Twelve strictly correlated electrons in a dome-shaped dot

In the continuous plane, twelve electrons have a density ρ ∝ (1 − r²/4)³ for r < 2. Pairs at distance d repel with w = 1/d. V is the least mean repulsion of any plan, a joint distribution of the 12 positions with density ρ.

Bounds on V and on integrals are rounded outwards (lower ones down, upper ones up), and percentages come from the printed numbers unless stated otherwise. The tangent's constant term is rounded down.

For a closed-form bound, project each position stereographically to a unit vector X in three dimensions, with r = 0.69 on the equator. Then 1/d = cc′/|X − X′| for c² = 1.38/(0.4761 + r²). By its tangent in |X − X′|² near 1.5², 1/|X − X′| is at least 0.7037 + 0.2963 X·X′. The pair sums are squares of Σc and ΣcX less self-terms, and a mean square is at least the squared mean. With ∫ρc ≥ 13.66, ∫ρc² ≤ 16.48 and |∫ρcX| ≥ 0.74, this gives V ≥ ½[0.7037(13.66² − 16.48) + 0.2963(0.74² − 16.48)] ≥ 57.4.

Upper bounds. The mean number N(r) within r is 1, 2, … at r = 0.293, 0.422, 0.527, 0.621, 0.710, 0.798, 0.887, 0.980, 1.08, 1.20, 1.36. Cut ρ into 2400 thin annuli of equal weight, deal them into 200 equally likely configurations, optimize each one's angles and rotate it at random. Placing electrons at N(r) = t, 1 + t, 2 + t, … for 0 < t < 1 gives V ≤ 64.937, the zigzag t, 2 − t, 2 + t, 4 − t, 4 + t, … gives 64.801, and annealing the deal gives 64.747 (9 s).

Lower bounds. Suppose w ≥ g = u(r) + u(r′) + Σ_{l≤L} K_l(r, r′) cos lθ at all radii and mutual angles θ, where each kernel K_l is positive semidefinite. Summed over all pairs and self-pairs, its term is a sum of squared multipole moments, which average at least those of ρ (zero for l > 0). So V ≥ 11∫ρu + ½∬ρρK₀ − ½Σ∫ρK_l(r, r). A semidefinite program finds g in 20 radial splines, and interval arithmetic checks it everywhere, lowering it slightly where needed. Gaps to the best plan are relative to its repulsion:
L | unknowns | V ≥ | gap | time | g at r = r′ = 0.8
0 | 210 | 45.613 | 30% | 5 s | 0.625
1 | 420 | 57.936 | 11% | 9 s | 0.879 + 0.367 cos θ
2 | 630 | 62.266 | 3.8% | 10 s | 1.026 + 0.575 cos θ + 0.173 cos 2θ
3 | 840 | 63.923 | 1.3% | 11 s | 1.123 + 0.723 cos θ + 0.285 cos 2θ + 0.092 cos 3θ
4 | 1050 | 64.502 | 0.38% | 15 s | 1.187 + 0.824 cos θ + 0.367 cos 2θ + 0.151 cos 3θ + 0.047 cos 4θ
6 | 1470 | 64.672 | 0.12% | 18 s | 1.233 + 0.897 cos θ + 0.427 cos 2θ + 0.199 cos 3θ + 0.083 cos 4θ + 0.027 cos 5θ + 0.005 cos 6θ
8 | 1890 | 64.674 | 0.11% | 22 s | 1.232 + 0.896 cos θ + 0.427 cos 2θ + 0.198 cos 3θ + 0.082 cos 4θ + 0.027 cos 5θ + 0.004 cos 6θ
Terms of g under 0.0005 in size are left out.

So 64.674 ≤ V ≤ 64.747. What follows is uncertified. In the best plan, multipole fluctuations account for 6% of the unrounded gap (l = 0), 10% (l = 1), 10% (l = 2), 5% (l = 3), 6% (l = 4), 3% (l = 5) and 2% (l = 6). The rest is any other l, w − g on the plan's pairs, and discretization.

The bound's derivative approximates the Kantorovich potential v = δV/δρ; a trap −v would balance the repulsion. The last three columns are averages over the best plan, for an electron at r and for the count within r:
r | N(r) | ρ | v − v(1.6) | r² × outward force | distance to nearest neighbour | count's variance
0.13 | 0.20 | 3.8 | 8.94 | 0.03 | 0.55 | 0.16
0.23 | 0.62 | 3.7 | 8.68 | 0.17 | 0.56 | 0.24
0.4 | 1.81 | 3.4 | 7.93 | 0.89 | 0.53 | 0.29
0.53 | 3.03 | 3.1 | 7.14 | 1.83 | 0.56 | 0.19
0.64 | 4.21 | 2.8 | 6.36 | 3.07 | 0.57 | 0.17
0.75 | 5.45 | 2.4 | 5.51 | 4.52 | 0.59 | 0.53
0.85 | 6.59 | 2.1 | 4.70 | 5.85 | 0.60 | 0.26
0.96 | 7.79 | 1.7 | 3.83 | 7.16 | 0.66 | 0.28
1.1 | 9.16 | 1.3 | 2.79 | 8.50 | 0.69 | 0.36
1.2 | 9.99 | 1.0 | 2.11 | 9.28 | 0.75 | 0.37
1.5 | 11.56 | 0.32 | 0.446 | 10.58 | 0.92 | 0.31
1.6 | 11.80 | 0.18 | 0 | 10.80 | 0.99 | 0.16

How closely the rounded series for g follow w at r = r′ = 0.8 (rounded and not yet lowered, they can slightly exceed it):
θ | w | L = 1 | L = 2 | L = 4 | L = 8
15° | 4.788 | 1.233 | 1.731 | 2.431 | 2.655
30° | 2.415 | 1.197 | 1.610 | 2.061 | 2.153
45° | 1.633 | 1.139 | 1.433 | 1.616 | 1.624
60° | 1.250 | 1.063 | 1.227 | 1.241 | 1.245
75° | 1.027 | 0.974 | 1.025 | 0.999 | 1.021
90° | 0.884 | 0.879 | 0.853 | 0.867 | 0.883
105° | 0.788 | 0.784 | 0.727 | 0.786 | 0.785
120° | 0.722 | 0.696 | 0.652 | 0.719 | 0.718
150° | 0.647 | 0.561 | 0.615 | 0.633 | 0.648
180° | 0.625 | 0.512 | 0.624 | 0.626 | 0.624

Each program's dual is a relaxed pair distribution. In any plan 12 + 2⟨Σ_{i<j} cos lθ⟩ is a mean square, but these distributions need to keep it nonnegative only for l ≤ L:
l | L = 1 | L = 2 | L = 4 | L = 8 | plan
1 | 0.4 | 0.1 | 0.3 | 0.3 | 0.3
2 | −114 | 1.7 | 0.3 | 0.4 | 0.4
3 | 44 | −104 | 2.5 | 0.6 | 0.7
4 | 125 | 54 | 7 | 10 | 7
5 | −36 | 22 | −51 | 3 | 6
6 | −82 | 100 | 69 | 2.2 | 2.6

Some of the plan's configurations, as radii and angles from the outermost, with their repulsion before rounding:
1.3 at 0°, 1.3 at 76°, 1.2 at 291°, 1.2 at 183°, 0.94 at 231°, 0.87 at 137°, 0.68 at 34°, 0.63 at 332°, 0.57 at 94°, 0.51 at 268°, 0.44 at 185°, 0.093 at 22°: repulsion 65.0
1.3 at 0°, 1.2 at 77°, 1.2 at 284°, 1.1 at 181°, 0.90 at 134°, 0.90 at 228°, 0.71 at 33°, 0.70 at 328°, 0.53 at 93°, 0.51 at 268°, 0.38 at 180°, 0.16 at 4°: repulsion 65.1
1.5 at 0°, 1.4 at 128°, 1.1 at 295°, 0.99 at 187°, 0.93 at 240°, 0.80 at 85°, 0.80 at 37°, 0.65 at 343°, 0.60 at 138°, 0.45 at 283°, 0.37 at 203°, 0.21 at 54°: repulsion 64.2
1.6 at 0°, 1.5 at 138°, 1.1 at 298°, 0.98 at 194°, 0.88 at 246°, 0.84 at 91°, 0.83 at 42°, 0.67 at 350°, 0.61 at 142°, 0.40 at 292°, 0.35 at 205°, 0.24 at 61°: repulsion 64.1
1.7 at 0°, 1.1 at 162°, 1.1 at 90°, 1.0 at 213°, 0.96 at 305°, 0.83 at 44°, 0.81 at 257°, 0.65 at 353°, 0.64 at 128°, 0.42 at 193°, 0.29 at 291°, 0.28 at 68°: repulsion 64.9